Power iteration with two-sided bounds for two electrons on a cube

The bonds ⟨ij⟩ are 1–2, 1–4, 1–5, 2–3, 2–6, 3–4, 3–7, 4–8, 5–6, 5–8, 6–7, 7–8. An up and a down electron hop with amplitude −t, and have energy U on the same site and V on bonded sites. Enclose the lowest eigenvalue E₀ for
  (a) t = 1; U = 2; V = 3
  (b) t = 1; U = 3; V = 2
  (c) t = 1; U = 2; V = 2
  (d) t = 2; U = 8; V = 1

Bounds are rounded outwards (lower ones down, upper ones up). Percentages come from the rounded numbers as printed.

(a) Let ψ depend on the particles' sites, in the order named. No off-diagonal element is positive, so by Perron–Frobenius some ground state is nonnegative and has every symmetry. Up to the site permutations (1 2 3 7 8 5)(4 6), (1 3)(5 7) and (1 6)(4 7), and exchanging the electrons, the amplitudes (with their weights) are ψ₁ on [1,1] (8), ψ₂ on [1,2] (24), ψ₃ on [1,3] (24), ψ₄ on [1,7] (8). The weight w counts the configurations that share an amplitude. H is symmetric for the squared norm Σ wψ², and ⟨H⟩ = Σ wψ(Hψ)/Σ wψ². On the amplitudes, H acts as
  (Hψ)₁ = 2ψ₁ − 6ψ₂
  (Hψ)₂ = −2ψ₁ + 3ψ₂ − 4ψ₃
  (Hψ)₃ = −4ψ₂ − 2ψ₄
  (Hψ)₄ = −6ψ₃

For any positive ψ, E₀ lies between the least and the greatest ratio Hψ/ψ (Collatz–Wielandt), taken entry by entry. A well-chosen constant minus H amplifies the ground state. Apply 3 − H repeatedly, removing common factors. Each row gives valid bounds, rounded outwards, with the first entry that sets each, and the best are kept:
ψ | Hψ | least ratio | greatest ratio
(1, 1, 1, 1) | (−4, −3, −6, −6) | −6.0000 (ψ₃) | −3.0000 (ψ₂)
(7, 6, 9, 9) | (−22, −32, −42, −54) | −6.0000 (ψ₄) | −3.1428 (ψ₁)
(43, 50, 69, 81) | (−214, −212, −362, −414) | −5.2464 (ψ₃) | −4.2400 (ψ₂)
(343, 362, 569, 657) | (−1486, −1876, −2762, −3414) | −5.1964 (ψ₄) | −4.3323 (ψ₁)
The last ψ has ⟨H⟩ = −76038128/15309704 ≤ −4.9666.

Hence −5.1964 ≤ E₀ ≤ −4.9666, a gap of 4.6% of the trial energy's depth below the best unsymmetrized configuration (at 0). Numerically (uncertified) E₀ ≈ −4.9726, so the lower bound has 97% of the slack.

(b) Now
  (Hψ)₁ = 3ψ₁ − 6ψ₂
  (Hψ)₂ = −2ψ₁ + 2ψ₂ − 4ψ₃
  (Hψ)₃ = −4ψ₂ − 2ψ₄
  (Hψ)₄ = −6ψ₃

Apply 2 − H repeatedly:
ψ | Hψ | least ratio | greatest ratio
(1, 1, 1, 1) | (−3, −4, −6, −6) | −6.0000 (ψ₃) | −3.0000 (ψ₁)
(5, 6, 8, 8) | (−21, −30, −40, −48) | −6.0000 (ψ₄) | −4.2000 (ψ₁)
(31, 42, 56, 64) | (−159, −202, −296, −336) | −5.2858 (ψ₃) | −4.8095 (ψ₂)
(221, 286, 408, 464) | (−1053, −1502, −2072, −2448) | −5.2759 (ψ₄) | −4.7647 (ψ₁)
The last ψ has ⟨H⟩ = −41547432/8071336 ≤ −5.1475.

Hence −5.2759 ≤ E₀ ≤ −5.1475, a gap of 2.5% of the trial energy's depth below the best unsymmetrized configuration (at 0). Numerically E₀ ≈ −5.1491, so the lower bound has 99% of the slack.

(c) Now
  (Hψ)₁ = 2ψ₁ − 6ψ₂
  (Hψ)₂ = −2ψ₁ + 2ψ₂ − 4ψ₃
  (Hψ)₃ = −4ψ₂ − 2ψ₄
  (Hψ)₄ = −6ψ₃

Apply 3 − H repeatedly:
ψ | Hψ | least ratio | greatest ratio
(1, 1, 1, 1) | (−4, −4, −6, −6) | −6.0000 (ψ₃) | −4.0000 (ψ₁)
(7, 7, 9, 9) | (−28, −36, −46, −54) | −6.0000 (ψ₄) | −4.0000 (ψ₁)
(49, 57, 73, 81) | (−244, −276, −390, −438) | −5.4075 (ψ₄) | −4.8421 (ψ₂)
(391, 447, 609, 681) | (−1900, −2324, −3150, −3654) | −5.3657 (ψ₄) | −4.8593 (ψ₁)
The last ψ has ⟨H⟩ = −96822464/18629696 ≤ −5.1972.

Hence −5.3657 ≤ E₀ ≤ −5.1972, a gap of 3.2% of the trial energy's depth below the best unsymmetrized configuration (at 0). Numerically E₀ ≈ −5.1996, so the lower bound has 99% of the slack.

(d) Now
  (Hψ)₁ = 8ψ₁ − 12ψ₂
  (Hψ)₂ = −4ψ₁ + ψ₂ − 8ψ₃
  (Hψ)₃ = −8ψ₂ − 4ψ₄
  (Hψ)₄ = −12ψ₃

Apply 7 − H repeatedly:
ψ | Hψ | least ratio | greatest ratio
(1, 1, 1, 1) | (−4, −11, −12, −12) | −12.0000 (ψ₃) | −4.0000 (ψ₁)
(11, 18, 19, 19) | (−128, −178, −220, −228) | −12.0000 (ψ₄) | −9.8888 (ψ₂)
(205, 304, 353, 361) | (−2008, −3340, −3876, −4236) | −11.7341 (ψ₄) | −9.7951 (ψ₁)
The last ψ has ⟨H⟩ = −72732800/6587368 ≤ −11.0412.

Hence −11.7341 ≤ E₀ ≤ −11.0412, a gap of 6.3% of the trial energy's depth below the best unsymmetrized configuration (at 0). Numerically E₀ ≈ −11.0542, so the lower bound has 98% of the slack.